Ground state of a quantum graph with three independent loops and seven Dirichlet ends

The wires are AB, AH, AI, BC, CD, CJ, DE, EF, FG, GH, GI, HJ, HK, KL, BO, DO, EO, FO, IO, JO, KO of length 1. On each, the Hamiltonian is −d²/dx². At an end marked O, ψ = 0. At the vertices A to L, ψ is continuous and its outgoing slopes add up to zero. Bound the lowest level λ₁.

Bounds are rounded outwards (lower ones down, upper ones up), and the tabulated energies are rounded up. Gaps come from the printed bounds.

The total length is 21, and cutting KL would isolate a part from O, so rearrangement onto an interval with one free end gives λ₁ ≥ π²/1764 ≥ 0.00559.

The torsion function w solves −w″ = 1. Its vertex values, named after the vertices, obey Σ(own − neighbour's)/ℓ = Σℓ/2, summed over a vertex's wires, of lengths ℓ:

6A − 2B − 2H − 2I = 3
−2A + 6B − 2C = 3
−2B + 6C − 2D − 2J = 3
−2C + 6D − 2E = 3
−2D + 6E − 2F = 3
−2E + 6F − 2G = 3
−2F + 6G − 2H − 2I = 3
−A − G + 4H − J − K = 2
−2A − 2G + 6I = 3
−2C − 2H + 6J = 3
−2H + 6K − 2L = 3
−2K + 2L = 1

So (A, B, C, D, E, F, G, H, I, J, K, L) = (411, 312, 351, 252, 231, 267, 396, 420, 327, 315, 326, 384)/116.

wire | ℓ | w, with x from the first end | maximum | ∫w | ∫w²
AB | 1 | 411/116 − 41x/116 − x²/2 | 3.543 at A | 3.200 | 10.30
AH | 1 | 411/116 + 67x/116 − x²/2 | 3.710 at x = 67/116 | 3.665 | 13.44
AI | 1 | 411/116 − 13x/58 − x²/2 | 3.543 at A | 3.264 | 10.70
BC | 1 | 78/29 + 97x/116 − x²/2 | 3.039 at x = 97/116 | 2.941 | 8.66
CD | 1 | 351/116 − 41x/116 − x²/2 | 3.026 at C | 2.682 | 7.26
CJ | 1 | 351/116 + 11x/58 − x²/2 | 3.044 at x = 11/58 | 2.954 | 8.74
DE | 1 | 63/29 + 37x/116 − x²/2 | 2.223 at x = 37/116 | 2.165 | 4.69
EF | 1 | 231/116 + 47x/58 − x²/2 | 2.320 at x = 47/58 | 2.230 | 4.98
FG | 1 | 267/116 + 187x/116 − x²/2 | 99/29 at G | 2.941 | 8.75
GH | 1 | 99/29 + 41x/58 − x²/2 | 3.664 at x = 41/58 | 3.601 | 12.97
GI | 1 | 99/29 − 11x/116 − x²/2 | 99/29 at G | 3.200 | 10.27
HJ | 1 | 105/29 − 47x/116 − x²/2 | 105/29 at H | 3.251 | 10.64
HK | 1 | 105/29 − 9x/29 − x²/2 | 105/29 at H | 3.299 | 10.94
KL | 1 | 163/58 + x − x²/2 | 96/29 at L | 3.144 | 9.90
BO | 1 | 78/29 − 127x/58 − x²/2 | 78/29 at B | 1.428 | 2.64
DO | 1 | 63/29 − 97x/58 − x²/2 | 63/29 at D | 1.170 | 1.76
EO | 1 | 231/116 − 173x/116 − x²/2 | 1.991 at E | 1.079 | 1.50
FO | 1 | 267/116 − 209x/116 − x²/2 | 2.302 at F | 1.234 | 1.97
IO | 1 | 327/116 − 269x/116 − x²/2 | 2.819 at I | 1.493 | 2.89
JO | 1 | 315/116 − 257x/116 − x²/2 | 2.716 at J | 1.441 | 2.69
KO | 1 | 163/58 − 67x/29 − x²/2 | 2.810 at K | 1.489 | 2.88

For a positive function, the least value of −w″/w is a lower bound (Barta), so λ₁ ≥ 1/max w ≥ 0.2695. As a trial state, w gives λ₁ ≤ ∫w/∫w² ≈ 51.871/148.57, at most 0.3492.

Grounding one more vertex (ψ = 0 there) gives a lowest level of at most λ₂. The new torsion function peaks at 2.508 for A, 3.001 for B, 3.021 for C, 3.403 for D, 3.472 for E, 3.237 for F, 51/20 for G, 2.041 for H, 2.823 for I, 2.765 for J, 2.938 for K and 3.328 for L. With H grounded it has A = 423/268, B = 114/67, C = 543/268, D = 114/67, E = 423/268, F = 411/268, G = 102/67, I = 411/268, J = 315/268, K = 1, L = 3/2 and peaks on BC and on CD, so Barta gives λ₂ ≥ 0.489.

With more digits, the energy of w is 51.87069/148.5718 ≈ 0.349129, and its variance is 21/148.5718 − 0.349129² ≈ 0.019455. Temple's bound is 0.349129 − 0.019455/(0.489 − 0.349129), so λ₁ ≥ 0.2100, no better than Barta's 0.2695. Each further step solves −v″ = w and replaces w by v. The table gives its energy and variance, and Temple's bound both with λ₂ ≥ 0.489 and with λ₂ ≥ 0.808, which an exact count of levels proves.

step | upper | variance | lower, with 0.489 | with 0.808 | smaller gap/upper | time so far
1 | 0.3492 | 0.019455 | 0.2100 | 0.3067 | 12% | <1 ms
2 | 0.34307 | 0.0004232 | 0.34016 | 0.34215 | 0.27% | 3 ms
3 | 0.342511 | 5.0×10⁻⁵ | 0.34216 | 0.34240 | 0.032% | 5 ms
4 | 0.3424352 | 7.1×10⁻⁶ | 0.342386 | 0.342419 | 0.0047% | 9 ms